Quantum energy of scalar vibrations on a three-dimensional net with coordination 4 and 6 at T = 1/10

The infinite net has sites A, B, C and D in each cell (r₁,r₂,r₃). The bonds are A–A(1,0,0), A–B, A–D(0,0,−1), B–B(1,0,0), B–C(0,1,0), B–D, B–D(0,1,−1), C–C(1,0,0), C–D, D–D(1,0,0) and their translates, where a bare letter means cell 0. Each site has one displacement u, with mass 1 and a pinning energy (1/2)u². Bonds have energy ½κ(u − u′)², with κ = 1 on every bond. With ħ and Boltzmann's constant 1, bound W, the excess of the quantum over the classical mean energy per mode.

Bounds are rounded outwards (lower ones down, upper ones up), and the gaps between them come from the printed numbers.

W is the mean of g = T(y coth y − 1), y = 5√x, over the eigenvalues x = ω² of D, the matrix of force constants. As a sum of 2Tx/(x + ν²) over Matsubara frequencies ν, g(x) has derivatives of alternating sign. The absolute entries of D map the site weights (1, 2, 1, 2) to (11, 24, 11, 24), at most 12 times as much, so x ≤ 12, and pinning gives x ≥ 1.

Summing the squares in a row of Dᵏ gives the diagonal of D²ᵏ.
At A and C, D²: 5² + 4×1² = 29; D⁴: 29² + 2×12² + 2×10² + 4×2² + 8×1² = 1353; D⁶: 189² + 2×120² + 2×84² + 4×36² + 4×19² + 2×17² + 2×15² + 16×3² + 2×2² + 12×1² = 86453.
At B and D, D²: 7² + 6×1² = 55; D⁴: 55² + 4×14² + 2×12² + 8×2² + 10×1² = 4139; D⁶: 465² + 2×162² + 2×160² + 2×120² + 4×42² + 4×36² + 4×21² + 6×19² + 24×3² + 4×2² + 10×1² = 365125.

For k = 0, 1, …, the moments mₖ = ⟨xᵏ⟩ begin 1, 6, 42, 327, 2746, 24381, 225789, 2160052. The means of (12 − x)xᵏ begin 6, 30, 177, 1178, 8571, 66783. Those of (x − 1)xᵏ begin 5, 36, 285, 2419, 21635, 201408, and with both factors 24, 147, 1001, 7393.

A Gauss, Radau or Lobatto rule replaces the spectrum by a few weighted nodes with the same moments up to order K, fixing none, one or both ends of x's range as nodes. The others are the roots of a polynomial that is orthogonal under the weight which vanishes at those ends. The rule integrates a Hermite interpolant of g, whose remainder has one sign, so rules with a node at 1 give lower bounds and the others upper bounds.
K = 1: Lobatto gives (6/11) g(1) + (5/11) g(12) ≈ 0.218 + 0.742, so W ≥ 0.960.
   Gauss gives g(6), so W ≤ 1.125.
K = 2: Radau gives (6/31) g(1) + (25/31) g(36/5) ≈ 0.077 + 1.001, so W ≥ 1.078.
   Radau gives (6/7) g(5) + (1/7) g(12) ≈ 0.873 + 0.233, so W ≤ 1.106.
K = 3: Lobatto gives (54/451) g(1) + 0.79709 g(49/8) + (43/517) g(12) ≈ 0.0479 + 0.9066 + 0.1357, so W ≥ 1.0902.
   Gauss, from the roots of 2x² − 25x + 66, gives 0.5508 g((25 − √97)/4) + 0.44923 g((25 + √97)/4) ≈ 0.4809 + 0.6181, so W ≤ 1.0990.
K = 4: Radau, from the roots of 129x² − 1835x + 5859, gives (267/4153) g(1) + 0.6261 g(4.839) + 0.3096 g(9.386) ≈ 0.0257 + 0.6260 + 0.4433, so W ≥ 1.0950.
   Radau, from the roots of 54x² − 586x + 1337, gives 0.4109 g(3.262) + 0.5463 g(7.590) + (89/2081) g(12) ≈ 0.3300 + 0.6979 + 0.0698, so W ≤ 1.0977.
K = 5: Lobatto, from the roots of 483x² − 6057x + 16954, gives 0.04398 g(1) + 0.51313 g(4.2174) + 0.41413 g(8.3229) + 0.02876 g(12) ≈ 0.01759 + 0.47558 + 0.55596 + 0.04694, so W ≥ 1.0960.
   Gauss, from the roots of 267x³ − 5082x² + 28637x − 45687, gives 0.269977 g(2.72290) + 0.5448 g(6.240) + 0.18521 g(10.071) ≈ 0.1957 + 0.6260 + 0.2754, so W ≤ 1.0971.
K = 6: Radau, from the roots of 21865x³ − 454328x² + 2887885x − 5474363, gives 0.0261595 g(1) + 0.36285 g(3.4899) + 0.47165 g(6.9168) + 0.13934 g(10.372) ≈ 0.01046 + 0.30264 + 0.57305 + 0.21044, so W ≥ 1.09659.
   Radau, from the roots of 27525x³ − 475986x² + 2432199x − 3523483, gives 0.21155 g(2.4788) + 0.50888 g(5.6121) + 0.2627 g(9.202) + 0.01686 g(12) ≈ 0.14538 + 0.55188 + 0.37218 + 0.02752, so W ≤ 1.09696.

Gaps are relative to the last row's midpoint, W ≈ 1.10, and some odd K are skipped.
K | W ≥ | W ≤ | gap/W
6 | 1.09659 | 1.09696 | 0.034%
7 | 1.09672 | 1.09689 | 0.015%
8 | 1.096797 | 1.096860 | 0.0057%
10 | 1.096827 | 1.096840 | 0.0012%
12 | 1.0968332 | 1.0968360 | 0.00025%
14 | 1.09683443 | 1.09683504 | 5.5×10⁻⁵%
These rules and 16 exact moments took 0.2 s. The Wigner–Kirkwood series begins 5 − 175/3 + 68125/63 − 4290625/189 ≈ −21674, with growing terms. Over a range of T, K = 8 gives:
T | W ≥ | W ≤
2/5 | 0.807234 | 0.807236
1/5 | 0.996979 | 0.997014
1/10 | 1.096797 | 1.096860
1/20 | 1.146797 | 1.146860
1/40 | 1.171797 | 1.171860

Taking diagonal elements on A alone, with moments 1, 5, 29, 189, 1353, 10469, …, bounds its kinetic energy per coordinate: 0.54746882 ≤ ⟨p²/2m⟩ ≤ 0.54746911, where classically it is 1/20.